Bounds on the inversion barrier of NH₂Br

NH₂Br has the mirror plane yz, with z pointing from N to Br and the NH₂ bisector tilted by ω from −z towards +y. The geometries, and the symmetries whose lowest states are wanted, are (each labelled in its own group):
ω | N–H | N–Br | ∠HNH | state | configuration
0° | 1.01 Å | 1.84 Å | 124° | ¹A₁ in C₂v | 9a₁² 10a₁² 4b₁² 11a₁² 4b₂² 5b₁² 5b₂²
20° | 1.01 Å | 1.84 Å | 121° | ¹A′ in Cs | 12a′² 13a′² 5a″² 14a′² 15a′² 6a″² 16a′²
68° | 1.03 Å | 1.92 Å | 105° | ¹A′ in Cs | 12a′² 13a′² 5a″² 14a′² 15a′² 6a″² 16a′²

At each geometry Ĥ is the Coulomb Hamiltonian of 14 electrons (30 more are frozen) in 10 orbitals: the highest occupied orbitals of restricted Hartree–Fock in cc-pVTZ, and the virtual combinations that complete the STO-3G space by largest overlap. Its rounded integrals define a finite-basis problem, not the continuum one. Bound the energy differences, in mEh, from k Lanczos steps on each Hartree–Fock (HF) determinant. Bounds are rounded outwards. Widths are taken from the printed bounds; other table entries, intermediate steps and diagnostics use unrounded values.

As exceptions, Ritz differences, bounds on differences and percentages based on them come from bounds that are already rounded. The percentage after “at least” is rounded down.

Count each spectrum from its own HF energy (−2628.058 Eh at 68°), so that the first Lanczos element is a₁ = 0. Later diagonal elements are a_k, and off-diagonal ones b_k. β is the second level rounded down, proved by an untimed Cholesky factorization of the whole matrix with its lowest state lifted. Percentages are the largest uncertified weights of excitations.
ω | HF energy | states | second level | β | largest part of b₁² | b₁ | a₂ | b₂
0° | 12.72808 | 1338 | 79% 5b₂² → 12a₁² | 409 | 13% 4b₁² → 6b₁² | 343.79 | 2010.41 | 675.55
20° | 10.04921 | 2528 | 89% 16a′ → 17a′ | 176 | 13% 5a″² → 7a″² | 345.49 | 2004.59 | 678.19
68° | 0 | 2528 | 89% 16a′ → 17a′ | 182 | 12% 5a″² → 7a″² | 359.26 | 1902.80 | 707.05

The lowest Ritz value U is an upper bound, and Temple's U − σ²/(β − U) a lower one. Lehmann's, the best from the same moments, is the lowest level after adding the diagonal element that makes β an eigenvalue. Take k = 2. At 68°, U = 1902.80/2 − √(1902.80²/4 + 359.26²) ≈ −65.57, with the residual σ = 707.05×65.57/√(359.26² + 65.57²) = 126.95, so Temple gives −65.57 − 126.95²/247.57 ≈ −130.7. Lehmann's extra element is 182 + 707.05²/(1902.80 − 182 + 359.26²/182) = 387.7, which gives −123.3. At 0°, U = 2010.41/2 − √(2010.41²/4 + 343.79²) ≈ −57.16, with the residual σ = 675.55×57.16/√(343.79² + 57.16²) = 110.80, so Temple gives −57.16 − 110.80²/466.16 > −83.6. Lehmann's extra element is 409 + 675.55²/(2010.41 − 409 + 343.79²/409) = 650.4, which gives −80.6.

To enclose the difference between 0° and 68° (uncertified, 24.11), start from that of the HF energies, add a bound on the first one's correlation energy, and subtract the opposite bound on the second's. The correlation energies shown use Lehmann's bound:
k | ms | correlation, 68° | correlation, 0° | Ritz difference (no bound) | Temple | Lehmann | width/difference
1 | 6 | [−709.2, 0] | [−289.0, 0] | 12.7 | [−276.3, 722.0] | [−276.3, 722.0] | 41
2 | 14 | [−123.3, −65.5] | [−80.6, −57.1] | 21.1 | [−5.4, 86.4] | [−2.4, 79.0] | 3.4
3 | 20 | [−85.6, −72.3] | [−67.2, −61.9] | 23.13 | [15.8, 41.3] | [17.8, 36.5] | 0.78
4 | 24 | [−78.1, −74.4] | [−64.7, −63.3] | 23.83 | [21.7, 29.3] | [22.4, 27.6] | 0.22
6 | 35 | [−75.38, −75.10] | [−63.828, −63.753] | 24.08 | [23.964, 24.466] | [24.000, 24.356] | 0.015
8 | 45 | [−75.196, −75.157] | [−63.790, −63.779] | 24.11 | [24.083, 24.186] | [24.095, 24.146] | 0.0021

Against the uncertified −75.17 and −63.79, the printed upper bounds at k = 4 are off by 0.77 and 0.49, which cancel to 0.28 in their difference. In the enclosure they add, along with Lehmann's 2.93 and 0.91, to 5.1 before its own rounding. The first row to prove that 0° lies above 68° is k = 3. Correlation within this space raises the difference by at least 89%.

ω | largest weights (uncertified) | correlation, k = 8 | above 68° | kJ/mol | CCSD(T), kJ/mol
0° | 96% RHF and 1.0% 11a₁² → 12a₁² | [−63.790, −63.779] | [24.095, 24.146] | [63.26, 63.40] | 46.3
20° | 96% RHF | [−64.693, −64.664] | [20.513, 20.582] | [53.85, 54.04] | 39.3
68° | 95% RHF | [−75.196, −75.157] | 0 | 0 | 0

No other symmetry of the same spin in this space falls below these bounds. So in this model any path from 68° through the 0° geometry climbs at least 63.26 kJ/mol; other paths are not bounded. The last column, uncertified, correlates the valence electrons in all of cc-pVTZ. It puts 0° 27% below the middle of its interval, an effect of the small space that the bounds do not cover.